The best order of 6 unequal ions in a linear harmonic trap

6 classical particles move on the x axis: 2 of kind A (charge q = 1, trap energy 0.5x²), 3 of kind B (charge q = 2, trap energy x²) and 1 of kind C (charge q = 4, trap energy 2x²). A pair at distance r adds qq′/r. Find the order in the ground state, and enclose its energy E₀.

Bounds, including the cost of other orders, are rounded outwards (lower ones down, upper ones up), and the closest rival's energy down and its slack up. Percentages come from the printed bounds.

Clusters first. Write each trap energy as kx²/2. The k total 12, so Lagrange's identity bounds the trap energy below by Σ_pairs kk′r²/24, and each pair can be minimized alone.
pair | number | energy | best r | minimum
AA | 1 | (1/24)r² + 1/r | 2.289 | 0.6552
AB | 6 | (1/12)r² + 2/r | 2.289 | 1.3104
AC | 2 | (1/6)r² + 4/r | 2.289 | 2.6207
BB | 3 | (1/6)r² + 4/r | 2.289 | 2.6207
BC | 3 | (1/3)r² + 8/r | 2.289 | 5.2415
So E₀ ≥ 37.34. The sum of a triple's three such pair energies has the minimum (certified as below) ABA 3.572 (×3), ACA 6.247 (×1), ABB 5.759 (×6), ACB 9.816 (×6), BBB 8.772 (×1), BCB 14.287 (×3). Each pair lies in 4 triples, and dividing the total by 4 gives E₀ ≥ 40.51. The 15 clusters of 4, divided by 6, give 43.29. The 6 clusters of 5, divided by 4, give 45.47.

In a fixed order each pair energy is convex in x′ − x, so it lies above its tangent at trial positions, a constant force qq′/r². The particles then decouple. With G the net force on one from the others, minimizing kx²/2 − Gx gives E ≥ E_trial − Σ (kx − G)²/(2k) for that whole order. Take ABBCBA at −2.87, −1.85, −0.81, 0.45, 1.79, 2.83. For each later particle, a row gives the distance, the pair energy and the force on that particle.
A₁ | 1.02, 1.96078, 1.922 | 2.06, 0.97087, 0.471 | 3.32, 1.20482, 0.363 | 4.66, 0.42918, 0.092 | 5.7, 0.17544, 0.031
B₂ | 1.04, 3.84615, 3.698 | 2.3, 3.47826, 1.512 | 3.64, 1.0989, 0.302 | 4.68, 0.42735, 0.091
B₃ | 1.26, 6.34921, 5.039 | 2.6, 1.53846, 0.592 | 3.64, 0.54945, 0.151
C₄ | 1.34, 5.97015, 4.455 | 2.38, 1.68067, 0.706
B₅ | 1.04, 1.92308, 1.849
particle | G | kx | slack
A₁ | −2.879 | −2.87 | 4.1×10⁻⁵
B₂ | −3.681 | −3.7 | 9.0×10⁻⁵
B₃ | −1.613 | −1.62 | 1.2×10⁻⁵
C₄ | 1.753 | 1.8 | 0.00028
B₅ | 3.592 | 3.58 | 3.6×10⁻⁵
A₆ | 2.828 | 2.83 | 2.0×10⁻⁶
The rows' pair energies sum to 4.74109 + 8.85066 + 8.43712 + 7.65082 + 1.92308, and the trap adds 15.81060. The minimum for ABBCBA is therefore in [47.4129, 47.4134].

trial for ABBCBA | lower | upper | gap/E₀
equal spacing 1.1 from −2.85, matched to the equilibrium | 43.6 | 48.0 | 9.3%
equilibrium rounded to 0.1 | 46.92 | 47.47 | 1.2%
equilibrium rounded to 0.01 | 47.41292 | 47.41339 | 0.00099%
equilibrium rounded to 0.001 | 47.4133095 | 47.4133116 | 4.4×10⁻⁶%
Measured from the final upper bound, the cluster bounds leave 21%, 15%, 8.7% and 4.1%.

The closest rival, AABCBB, taken at −2.93, −2.14, −1.26, 0.02, 1.31, 2.45, has the unbalanced forces −0.029, 0.039, 0.041, −0.042, −0.006, −0.013, so it can't go below its energy less its slack, 47.579 − 0.002 = 47.577. Certifying all 30 orders (up to reflection) at their equilibria, in interval arithmetic, took 0.05 s. The table has the lowest 14 and the highest two.
rank | order | spacings | E, at least
1 | ABBCBA | 1.02, 1.04, 1.26, 1.34, 1.04 | 47.4133111
2 | AABCBB | 0.80, 0.88, 1.28, 1.29, 1.14 | 47.578
3 | ABBCAB | 1.02, 1.04, 1.25, 1.10, 0.93 | 47.665
4 | ABACBB | 1.02, 0.84, 1.05, 1.29, 1.14 | 47.685
5 | ABCBAB | 1.04, 1.34, 1.25, 0.82, 0.90 | 47.711
6 | AACBBB | 0.82, 1.17, 1.25, 0.99, 1.12 | 47.731
7 | ABCABB | 1.04, 1.34, 1.03, 0.80, 1.11 | 47.770
8 | AABBCB | 0.79, 0.86, 0.98, 1.25, 1.46 | 47.816
9 | ABBBCA | 1.01, 1.02, 0.97, 1.26, 1.36 | 47.840
10 | BABCAB | 0.90, 0.82, 1.24, 1.10, 0.93 | 47.964
11 | ABABCB | 1.01, 0.81, 0.78, 1.24, 1.46 | 47.969
12 | ABBACB | 1.01, 1.02, 0.78, 1.03, 1.45 | 47.970
13 | BAACBB | 0.89, 0.64, 1.03, 1.28, 1.14 | 48.008
14 | BACABB | 0.92, 1.10, 1.03, 0.80, 1.11 | 48.025
29 | BBBAAC | 1.10, 0.96, 0.74, 0.59, 1.05 | 49.17
30 | BBAABC | 1.09, 0.76, 0.57, 0.74, 1.28 | 49.26
The first equilibrium's energy is at most 47.4133112. So 47.4133111 ≤ E₀ ≤ 47.4133112, and the ground state is ABBCBA. Any inequivalent order costs at least 0.16 more, about 0.34% of E₀.